Conserved strings in an Ising model with transverse fields on some sites on a tetrahedron

Each site has a spin ½ with Pauli matrices X, Y, Z, and a string is a product of these. Find the lowest eigenvalue E₀, and the next, of
  (a) H = 2Z₁Z₂ + Z₁Z₃ + Z₁Z₄ + Z₂Z₃ + Z₂Z₄ + 2Z₃Z₄ − 2X₄
  (b) H = −Z₁Z₂ − Z₁Z₃ − Z₁Z₄ − Z₂Z₃ − Z₂Z₄ − 2Z₃Z₄ − 3X₁
  (c) H = 3Z₁Z₂ + 3Z₁Z₃ + 3Z₁Z₄ + 3Z₂Z₃ + 3Z₂Z₄ + 3Z₃Z₄ − 2X₄
  (d) H = Z₁Z₂ + Z₁Z₃ + Z₁Z₄ + Z₂Z₃ + Z₂Z₄ + Z₃Z₄ − 3X₁

Lower bounds are rounded down. Percentages come from the rounded numbers as printed.

(a) A sum Σ aP of mutually anticommuting strings squares to Σ a², so it is at least −√(Σ a²). Splitting the terms into such groups,
  −2X₄ + 2Z₃Z₄ ≥ −√(4 + 4) = −2√2
  2Z₁Z₂ + Z₁Z₃ + Z₂Z₃ + Z₁Z₄ + Z₂Z₄ ≥ −6 (term by term)
and E₀ ≥ −6 − 2√2 ≥ −8.8285.

The independent strings q₁ = Z₁Z₂ and q₂ = Z₁Z₃ commute with each other and with every term, so each can be set to ±1. Since Z₂Z₄ = q₁·Z₁Z₄, Z₃Z₄ = q₂·Z₁Z₄, Z₁Z₂ = q₁, Z₁Z₃ = q₂, Z₂Z₃ = q₁q₂,
  H = 2q₁ + q₂ + q₁q₂ + (1 + q₁ + 2q₂)Z₁Z₄ − 2X₄.
Here Z₁Z₄ and X₄ anticommute. In a sector their sum is traceless, and gives a square root with either sign.

Each row is a sector. Its lowest level is the constant, if any, minus the length of each vector of coefficients.
q₁ q₂ | constant | coefficients of Z₁Z₄, X₄ | lowest level
+ + | 4 | (4, −2) | 4 − 2√5 ≈ −0.472
+ − | 0 | (0, −2) | −2
− + | −2 | (2, −2) | −2 − 2√2 ≈ −4.828
− − | −2 | (−2, −2) | −2 − 2√2 ≈ −4.828

Each choice of the q's and of the roots' signs holds two states. So E₀ = −2 − 2√2 ≈ −4.8284, with four states. The next level is −2, and the gap is 2√2 ≈ 2.8284. The first bound was 83% too low.

(b) Grouping the terms,
  −3X₁ − Z₁Z₂ ≥ −√(9 + 1) = −√10
  −Z₁Z₃ − Z₂Z₃ − Z₁Z₄ − Z₂Z₄ − 2Z₃Z₄ ≥ −6 (term by term)
and E₀ ≥ −6 − √10 ≥ −9.1623.

The independent strings q₁ = Z₂Z₃ and q₂ = Z₂Z₄ commute with each other and with every term, so each can be set to ±1. Since Z₁Z₃ = q₁·Z₁Z₂, Z₁Z₄ = q₂·Z₁Z₂, Z₂Z₃ = q₁, Z₂Z₄ = q₂, Z₃Z₄ = q₁q₂,
  H = −q₁ − q₂ − 2q₁q₂ + (−1 − q₁ − q₂)Z₁Z₂ − 3X₁.
Here Z₁Z₂ and X₁ anticommute. In a sector their sum is traceless, and gives a square root with either sign.

q₁ q₂ | constant | coefficients of Z₁Z₂, X₁ | lowest level
+ + | −4 | (−3, −3) | −4 − 3√2 ≈ −8.243
+ − | 2 | (−1, −3) | 2 − √10 ≈ −1.162
− + | 2 | (−1, −3) | 2 − √10 ≈ −1.162
− − | 0 | (1, −3) | −√10 ≈ −3.162

Each choice of the q's and of the roots' signs holds two states. So E₀ = −4 − 3√2 ≈ −8.2426, with two states. The next level is −√10, and the gap is 4 + 3√2 − √10 ≈ 5.0804. The first bound was 11% too low.

(c) Grouping the terms,
  −2X₄ + 3Z₁Z₄ ≥ −√(4 + 9) = −√13
  3Z₁Z₂ + 3Z₁Z₃ + 3Z₂Z₃ + 3Z₂Z₄ + 3Z₃Z₄ ≥ −15 (term by term)
and E₀ ≥ −15 − √13 ≥ −18.6056.

The independent strings q₁ = Z₁Z₂ and q₂ = Z₁Z₃ commute with each other and with every term, so each can be set to ±1. Since Z₂Z₄ = q₁·Z₁Z₄, Z₃Z₄ = q₂·Z₁Z₄, Z₁Z₂ = q₁, Z₁Z₃ = q₂, Z₂Z₃ = q₁q₂,
  H = 3q₁ + 3q₂ + 3q₁q₂ + (3 + 3q₁ + 3q₂)Z₁Z₄ − 2X₄.
Here Z₁Z₄ and X₄ anticommute. In a sector their sum is traceless, and gives a square root with either sign.

q₁ q₂ | constant | coefficients of Z₁Z₄, X₄ | lowest level
+ + | 9 | (9, −2) | 9 − √85 ≈ −0.220
+ − | −3 | (3, −2) | −3 − √13 ≈ −6.606
− + | −3 | (3, −2) | −3 − √13 ≈ −6.606
− − | −3 | (−3, −2) | −3 − √13 ≈ −6.606

Each choice of the q's and of the roots' signs holds two states. So E₀ = −3 − √13 ≈ −6.6056, with six states. The next level is 9 − √85, and the gap is 12 + √13 − √85 ≈ 6.3860. The first bound was 182% too low.

(d) Grouping the terms,
  −3X₁ + Z₁Z₂ ≥ −√(9 + 1) = −√10
  Z₁Z₃ + Z₂Z₃ + Z₁Z₄ + Z₂Z₄ + Z₃Z₄ ≥ −5 (term by term)
and E₀ ≥ −5 − √10 ≥ −8.1623.

The independent strings q₁ = Z₂Z₃ and q₂ = Z₂Z₄ commute with each other and with every term, so each can be set to ±1. Since Z₁Z₃ = q₁·Z₁Z₂, Z₁Z₄ = q₂·Z₁Z₂, Z₂Z₃ = q₁, Z₂Z₄ = q₂, Z₃Z₄ = q₁q₂,
  H = q₁ + q₂ + q₁q₂ + (1 + q₁ + q₂)Z₁Z₂ − 3X₁.
Here Z₁Z₂ and X₁ anticommute. In a sector their sum is traceless, and gives a square root with either sign.

q₁ q₂ | constant | coefficients of Z₁Z₂, X₁ | lowest level
+ + | 3 | (3, −3) | 3 − 3√2 ≈ −1.243
+ − | −1 | (1, −3) | −1 − √10 ≈ −4.162
− + | −1 | (1, −3) | −1 − √10 ≈ −4.162
− − | −1 | (−1, −3) | −1 − √10 ≈ −4.162

Each choice of the q's and of the roots' signs holds two states. So E₀ = −1 − √10 ≈ −4.1623, with six states. The next level is 3 − 3√2, and the gap is 4 − 3√2 + √10 ≈ 2.9196. The first bound was 96% too low.